A nuclear rotor with two frozen quasiparticles at spin 13: bounds from sums of squares

A rigid core with rotational constants a_k = 1, 2, 6 carries a fixed angular momentum j = (11/2, 0, 9/2). Its energy is Σ a_k (S_k − j_k)², less the constant 151.75. On the 27 states of S = 13, with [S_x, S_y] = iS_z,
H = S_x² + 2 S_y² + 6 S_z² − 11 S_x − 54 S_z.
Bound the lowest eigenvalue E.

Bounds are rounded outwards (lower ones down, upper ones up). Gaps and percentages come from the printed numbers, unless stated otherwise.

A coherent state along the unit vector n has ⟨S_x²⟩ = 162.5 n_x² + 6.5, so ⟨H⟩ = 162.5 n_x² + 325 n_y² + 975 n_z² − 143 n_x − 702 n_z + 58.5. At n = (√0.8479, 0, 0.39), E ≤ −60.87. At the unrounded minimum the curvatures of ⟨H⟩/S are 36.969 and 117.54, so harmonic fluctuations would lower its −60.892 by (√117.54 − √36.969)²/4, to −66.560 (uncertified). With m the projection on the unrounded best n, the states m = 12 and 11 lie 77.3 and 151 above m = 13, and |⟨13|H|11⟩| ≈ 29.1. Mixing m ≥ 11 gives E ≤ −66.360, m ≥ 9 gives E ≤ −66.939, m ≥ 5 gives E ≤ −67.038 and m ≥ −3 gives E ≤ −67.039.

Berezin–Lieb. H is an integral over coherent-state projectors, which resolve the identity, of a function found by S_x → 14 n_x and S_x² → 14·14.5 n_x² − 7. So E is at least that function's minimum on the sphere. The function is 203 n_x² + 406 n_y² + 1218 n_z² − 154 n_x − 756 n_z − 63. Adding −121.8 (n² − 1) and completing squares, E ≥ −63 + 121.8 − 77²/81.2 − 378²/1096.2 ≥ −144.57.

Real squares. Adding −0.56 times the Casimir S_x² + S_y² + S_z² = 182 gives H − 101.92 = 0.44 S_x² + 1.44 S_y² + 5.44 S_z² − 11 S_x − 54 S_z. Completing each square, E ≥ 101.92 − 5.5²/0.44 − 27²/5.44 ≥ −100.84. Equality would need the sharp values S_x = 12.5, S_y = 0 and S_z ≈ 4.96, against ΔS_y ΔS_z ≥ |⟨S_x⟩|/2 = 6.25.

Complex squares are positive too, and bring in the commutators:
A = 0.351 S_x + 0.074 iS_y − 4.1635, A†A = 0.123201 S_x² + 0.005476 S_y² − 2.922777 S_x − 0.025974 S_z + 17.33473225,
B = 5.351 S_z − 2.673 iS_y − 26.963, B†B = 7.144929 S_y² + 28.633201 S_z² − 14.303223 S_x − 288.558026 S_z + 727.003369.
With −0.649 times the Casimir,
H − 118.118 = 0.351 S_x² + 1.351 S_y² + 5.351 S_z² − 11 S_x − 54 S_z = A†A/0.351 + B†B/5.351 + r S_y² − 4.1635²/0.351 − 26.963²/5.351,
where r = 1.351 − 0.074²/0.351 − 2.673²/5.351 ≈ 0.00015 > 0. So E ≥ 118.118 − 4.1635²/0.351 − 26.963²/5.351 ≥ −67.132.

Diagonalization gives E ≤ −67.03987, which is about 6.15 below the best coherent state's −60.892. Gaps are shares of that 6.15. The ground state's unrounded moments give ⟨A†A/0.351⟩ ≈ 0.087, ⟨B†B/5.351⟩ ≈ 0.0031 and ⟨r S_y²⟩ ≈ 0.0017. The harmonic estimate is too high by 7.8%. The best sums of squares of polynomials of degree d in the spin give these bounds, beside the (uncertified) moments of their dual solutions. Each row has its own certificate, which isn't printed, so d = 1 can beat the rounded squares above.
d | operators | E ≥ | gap | ⟨S_x²⟩ | ⟨S_y²⟩ | ⟨S_z²⟩ | ⟨S_x⟩ | ⟨S_z⟩ | time
1 | 4 | −67.12987 | 1.5% | 141.74 | 11.90 | 28.36 | 11.88 | 5.04 | 30 ms
2 | 9 | −67.03998 | 0.0018% | 141.84 | 11.77 | 28.39 | 11.88 | 5.04 | 80 ms
exact | – | −67.03988 | – | 141.84 | 11.77 | 28.39 | 11.88 | 5.04 | –

For other spins, with the linear terms multiplied by S/13, the energy, that scale and each method's gap are below. The row S = 13 uses the figures above, and the others unrounded ones.
S | E ≤ | scale | Berezin–Lieb | real squares | d = 1 | d = 2
3 | 3.48 | 1.49 | 1351% | 502% | 2.2% | 0.82%
13/2 | −6.64 | 3.11 | 1296% | 538% | 2.4% | 0.020%
13 | −67.03 | 6.15 | 1261% | 550% | 1.5% | 0.0018%
26 | −349.88 | 12.2 | 1241% | 555% | 0.79% | ≤0.01%
52 | −1563.66 | 24.4 | 1231% | 558% | 0.41% | ≤0.01%